Weighted clusters for the mixed-spin (1/2, 1) Heisenberg model on the centred pyrochlore lattice, J = (1, 1)

Spins 1/2 (A sites) and 1 (B sites) sit on the infinite centred pyrochlore lattice (an extra site inside every tetrahedron). Its 3D cell has six sites (A1 to A4, B1, B2), and A2(0,1,0) is A2 shifted by (0,1,0) cells. Each cell's 20 bonds form two symmetry classes:
class 1, J₁ = 1: A1–A2, A1–A2(0,1,0), A1–A3, A1–A3(1,0,0), A1–A4, A1–A4(0,0,−1), A2–A3, A2–A3(1,−1,0), A2–A4, A2–A4(0,−1,−1), A3–A4, A3–A4(−1,0,−1) (making a connected net)
class 2, J₂ = 1: A1–B1, A1–B2, A2–B1(0,−1,0), A2–B2, A3–B1(−1,0,0), A3–B2, A4–B1(0,0,1), A4–B2 (spokes, making a connected net)
H = Σ J Sᵢ·Sⱼ counts each bond once, with ħ = 1. Bound the ground-state energy per site, e.

Bounds are rounded outwards (lower ones down, upper ones up), and a tiny safety margin can shift even round values. Gaps and percentages come from the printed numbers.

Let c₁, c₂ be the means of ⟨S·S⟩ over each class. Then e = 2c₁ + (4/3)c₂. Adding angular momenta shows 6c₁ + 4c₂ ≥ −5/2 on a 5-site simplex (A1, A2, A3, A4, B2). Multiplying by 1/3 gives e ≥ −0.8334.

Any state bounds e from above. These repeat a unit along the given cell vectors, perhaps with commuting or disjoint gates on top, so that interval arithmetic can evaluate them on the infinite lattice.
optimized unit | repeated by | e ≤
six unentangled spins | (1,0,0) (0,1,0) (0,0,1) | −0.3333
six spins with 20 commuting gates exp(−iθSᶻSᶻ), one a bond, in local axes | (1,0,0) (0,1,0) (0,0,1) | −0.5581
two 12-site clusters | (1,0,0) (1,−1,1) (0,2,2) | −0.5768
two 12-site clusters joined by four 4-site gates | (1,0,0) (1,−1,1) (0,2,2) | −0.6214

For Anderson's cluster bound, spread one cell's total couplings, 12 for c₁ and 8 for c₂, over the matching terms in a cluster, to make an operator W. Averaged over its symmetry copies, ⟨W⟩ = 6e in the ground state, so e ≥ λ/6 for its lowest eigenvalue λ. The weights can be tuned, and other terms added with weights that cancel over equivalent places, since neither changes that average. These are six of 46 clusters tried with tuned weights, each the best trade-off of bound and simplicity in its size range, except III, picked as a weaker contrast:
I, B1 with its four neighbours: B1, A1, A2(0,1,0), A3(1,0,0), A4(0,0,−1)
II, B1 with its four neighbours and one further site: B1, A1, B2, A2(0,1,0), A3(1,0,0), A4(0,0,−1)
III, a class-1 tetrahedron with four of its 17 neighbours: A1, A2, A3, A4, B1, B1(−1,0,0), B1(0,−1,0), B1(0,0,1)
IV, A1 with its eight neighbours: A1, B1, B2, A2, A3, A4, A2(0,1,0), A3(1,0,0), A4(0,0,−1)
V, B1 with its four neighbours and seven further sites: B1, A1, B2, A2(0,1,0), A3(1,0,0), A4(0,0,−1), A2, A3, A4, A1(1,0,0), A1(0,1,0), A1(0,0,−1)
VI, a triangle with its ten neighbours: A1, A2, B2, A3, A4, B1, B1(0,−1,0), A1(0,−1,0), A2(0,1,0), A3(1,0,0), A4(0,0,−1), A3(1,−1,0), A4(0,−1,−1)

The table has certified lower bounds on e, with the number of free weights in brackets. The gap is from a row's best bound to the best trial state's energy, relative to that energy's magnitude, 0.6214.
cluster | sites | bonds by class | equal weights | tuned weights | added pair terms | added four-site terms | gap | seconds
I | 5 | 6+4 | −0.8334 | none free | none free | none free | 34% | <0.1
II | 6 | 6+5 | −0.8420 | −0.7768 (3) | none free | −0.7755 (5) | 25% | 0.1
III | 8 | 6+4 | −1.4792 | none free | none free | none free | 138% | <0.1
IV | 9 | 12+8 | −0.7501 | −0.6931 (2) | none free | −0.6895 (4) | 11% | 0.3
V | 12 | 15+8 | −0.9213 | −0.6931 (7) | −0.6931 (11) | −0.6891 (73) | 11% | 22
VI | 13 | 18+12 | −0.7629 | −0.6893 (10) | −0.6889 (16) | not run | 11% | 5
On VI, tuned weights close 52% of the gap from −0.7629 and added pair terms 0.28%. The 6 sites of II beat the 8 of III by 0.7037.

Number the sites of IV from 1 to 9. Each row's terms share its weight evenly.
for | terms | equal weight | mean in a ground state of that W | tuned weight
c₁ | 1–4, 1–5, 1–6, 1–7, 1–8, 1–9 | 6 | −0.049 | 9.42
c₁ | 4–5, 4–6, 5–6, 7–8, 7–9, 8–9 | 6 | −0.094 | 2.58
c₂ | 1–2, 1–3 | 2 | −0.354 | 4.06
c₂ | 2–7, 2–8, 2–9, 3–4, 3–5, 3–6 | 6 | −0.489 | 3.94
Equal weights let c₂ be −0.489 on 2–7 but −0.354 on the equivalent 1–2. Tuning gives these two terms the weights 0.66 and 2.0, and both means become −0.493 in a mixture of the tuned W's lowest states. For total Sᶻ = 1/2, 3/2, 5/2, 7/2, 9/2, W's lowest levels are −4.1590, −4.1580, −4.1158, −3.3988, −2.6667, and no other sector goes below the least of them. With these rounded weights, interval Cholesky factorization proves W ≥ −4.1590, so e ≥ −0.6932. The table's −0.6931 comes from a separate certificate, with the weights tuned to seven decimals.

The best lower bound is the table's entry for VI with added pair terms, whose certificate isn't printed. So −0.6889 ≤ e ≤ −0.6214, which is 0.2881 to 0.3556 below the unentangled state's −0.3333.
uncertified mean | optimum of cluster VI | best trial state | difference × coefficient in e
c₁ | −0.0226 | −0.0092 | 0.0268
c₂ | −0.4827 | −0.4523 | 0.0405
The last column adds up to 0.0673, which differs from cluster VI's gap of 0.0675 owing to rounding.

Retuning cluster IV, without added terms, at other values of J₂ gives these bounds, beside its uncertified means:
J₂ | e ≥ | c₁ | c₂
0.25 | −0.3959 | −0.18 | −0.10
0.5 | −0.4474 | −0.15 | −0.22
0.75 | −0.5417 | −0.08 | −0.38
1.25 | −0.8737 | 0.04 | −0.57
1.5 | −1.0661 | 0.05 | −0.58
2 | −1.4770 | 0.14 | −0.66
Used as a trial state at another J₂, the original ground state has energy e + ((4/3)c₂)(J₂ − 1), which can't be below that row's bound. Since e ≤ −0.6214, J₂ = 2 gives c₂ ≥ (−1.4770 + 0.6214)/(4/3) ≥ −0.642 and J₂ = 0.5 gives c₂ ≤ (−0.4474 + 0.6214)/(−2/3) ≤ −0.261.